Young-diagram inequalities for an SU(4) strip with three sites, two squares and eight pentagons per cell

For each n ∈ ℤ, the sites aₙ, bₙ and cₙ have four states (colours), P swaps two sites, and

H = Σₙ [P(aₙ, bₙ) + P(bₙ, cₙ₊₁) + P(aₙ, cₙ) + P(bₙ, bₙ₊₁) + P(cₙ, aₙ₊₁) + P(cₙ, aₙ₊₂)].

Bound the ground-state energy per cell, e, in exact rationals.

Bounds are rounded outwards (lower ones down, upper ones up), but values after ≈ are rounded to the nearest. The gap and percentages come from the printed bounds.

Averaged over n, let x = ⟨P(aₙ, bₙ) + P(bₙ, cₙ₊₁)⟩/2, y = ⟨P(aₙ, cₙ)⟩, z = ⟨P(bₙ, bₙ₊₁)⟩, u = ⟨P(cₙ, aₙ₊₁)⟩ and v = ⟨P(cₙ, aₙ₊₂)⟩, so that e = 2x + y + z + u + v. A block here is two groups of sites, with one coupling inside each and one between them. The sum P(A) of all swaps in a group equals Σ(column − row) over the boxes of its Young diagram, which has at most four rows and is written by row lengths. The swaps across are P(A; B) = P(A ∪ B) − P(A) − P(B), and α⊗β → γ gives the diagrams of A, B and A ∪ B. A block's lowest level, averaged over its images under the lattice's symmetries, is a linear inequality on the means, and a linear program combines these.

Single bonds give x ≥ −1, y ≥ −1, z ≥ −1, u ≥ −1 and v ≥ −1, so e ≥ −2 − 1 − 1 − 1 − 1 = −6. Such blocks of three or four gain nothing in x, y, z, u and v alone.

Blocks of five sites:
- P(c₁, c₂, b₃, c₃; a₃) is least for [211]⊗[1] → [2111], at −5 + 2 = −3, so x + y + u + v ≥ −3 (the last optimum had −4).
- P(b₁, a₂, b₃, c₃; b₂) is least for [211]⊗[1] → [2111], at −5 + 2 = −3, so x + z ≥ −3/2 (was −2).
Then e = (x + y + u + v) + (x + z) ≥ −3 − 3/2 = −9/2 = −4.5. An optimal point is x = −1/2, y = −1, z = −1, u = −1, v = −1/2. Such blocks of six gain nothing in x, y, z, u and v alone.

Bring in the uncoupled p = ⟨P(bₙ, cₙ) + P(bₙ, aₙ₊₁)⟩/2, q = ⟨P(aₙ, aₙ₊₁) + P(cₙ, cₙ₊₁)⟩/2 and r = ⟨P(aₙ, aₙ₊₂) + P(cₙ, cₙ₊₂)⟩/2, which must cancel in the end:
- P(a₁, c₁, b₂, c₂; b₁, a₂) is least for [211]⊗[2] → [2211], at −5 + 2 − 1 = −4, tied with [22]⊗[11] → [2211], [22]⊗[2] → [222] and [31]⊗[11] → [3111], so 3x + y + z + u + p + q ≥ −4.
- 2P(a₁, b₂, c₂; b₁, a₂) − P(b₁, a₂) is least for [111]⊗[2] → [2111], at 2(−5 + 3 − 1) − 1 = −7, tied with [21]⊗[11] → [2111] and [21]⊗[2] → [221], so 6x + 2y + 2z − p + 2q ≥ −7.
- P(a₁, c₁, c₂, b₃, c₃; a₃) is least for [221]⊗[1] → [2211], at −5 + 2 = −3, tied with [311]⊗[1] → [3111], so x + y + u + v + r ≥ −3.
- 3P(a₁, a₂, a₃; c₁) − P(a₁, a₂, a₃) is least for [111]⊗[1] → [1111], at 3(−6 + 3) − (−3) = −6, tied with [21]⊗[1] → [211] and [3]⊗[1] → [31], so 3y + 3u + 3v − 2q − r ≥ −6.
- 2P(a₂, a₃; c₁) − P(a₂, a₃) is least for [11]⊗[1] → [111], at 2(−3 + 1) − (−1) = −3, tied with [2]⊗[1] → [21], so 2u + 2v − q ≥ −3.
Then e = (1/7)(3x + y + z + u + p + q) + (1/7)(6x + 2y + 2z − p + 2q) + (1/7)(x + y + u + v + r) + (4/7)(x + z) + (1/7)(3y + 3u + 3v − 2q − r) + (1/7)(2u + 2v − q) + (1/7)v ≥ −4/7 − 1 − 3/7 − 6/7 − 6/7 − 3/7 − 1/7 = −30/7 ≈ −4.2857. An optimal point is x = −5/7, y = −4/7, z = −11/14, u = −1/2, v = −1, p = 0, q = 0, r = −3/14.

All two-group blocks of up to six among nine consecutive sites (ordered a₁, b₁, c₁, a₂, …), with 17 unknowns, give e ≥ −4.0085 from 14 inequalities, a separate certificate that is not printed. The uncoupled p, q and r were picked with hindsight, by trying subsets of the means in this program's certificate.

From above, take products of antisymmetrized blocks. A swap is −1 inside one, and between blocks its mean is the chance of equal colours. Periods of 1, 2, 3 and 4 cells were searched.
- Single sites, repeated every two cells: give colour 1 to a₁, a₂, colour 2 to b₁, c₁ and colour 3 to b₂, c₂. Then x = 0, y = 0, z = 0, u = 0 and v = 0, so e ≤ 0.
- Pairs, repeated every four cells: antisymmetrize b₁b₂ in colours {1, 2}, c₁a₃ in colours {1, 2}, a₂c₂ in colours {3, 4}, b₃b₄ in colours {3, 4}, c₃a₅ in colours {3, 4} and a₄c₄ in colours {1, 2}. Then x = 0, y = (2×0 − 2×1)/4 = −1/2, z = (−2×1 + 2×0)/4 = −1/2, u = 0 and v = (−2×1 + 2×0)/4 = −1/2, so e ≤ −3/2 = −1.5.
- Up to four sites, repeated every four cells: antisymmetrize b₁a₂b₂c₂ in a singlet, c₁a₃b₃b₄ in a singlet and c₃a₄c₄a₅ in a singlet. Then x = (5×1/4 − 3×1)/8 = −7/32, y = (2×1/4 − 2×1)/4 = −3/8, z = (−2×1 + 2×1/4)/4 = −3/8, u = (2×1/4 − 2×1)/4 = −3/8 and v = (−2×1 + 2×1/4)/4 = −3/8, so e ≤ −31/16 = −1.9375.

Numerically, weighted clusters of 8 sites certify e ≥ −4.049 (0.5 s for the best cluster tried), and a matrix-product state of bond dimension 32 certifies e ≤ −2.672 (18 s). The gap between the rational bounds −4.0085 (from all two-group blocks) and −31/16 is 2.07, about 50% of the best upper bound's depth below the infinite-temperature energy of 1.5.

The matrix-product state has x = −0.458, y = −0.575, z = −0.450, u = −0.430, v = −0.302, p = 0.093, q = 0.183 and r = 0.117 (uncertified).

With coupling J on the v bonds, e = 2x + y + z + u + Jv. Leaving out the uncoupled pairs, the inequalities above give:

J | optimal x, y, z, u, v | e ≥
0 to 1 | −1, −1, −1/2, −1, 0 | −9/2
1 to 4 | −1/2, −1, −1, −1/2, −1 | −7/2 − J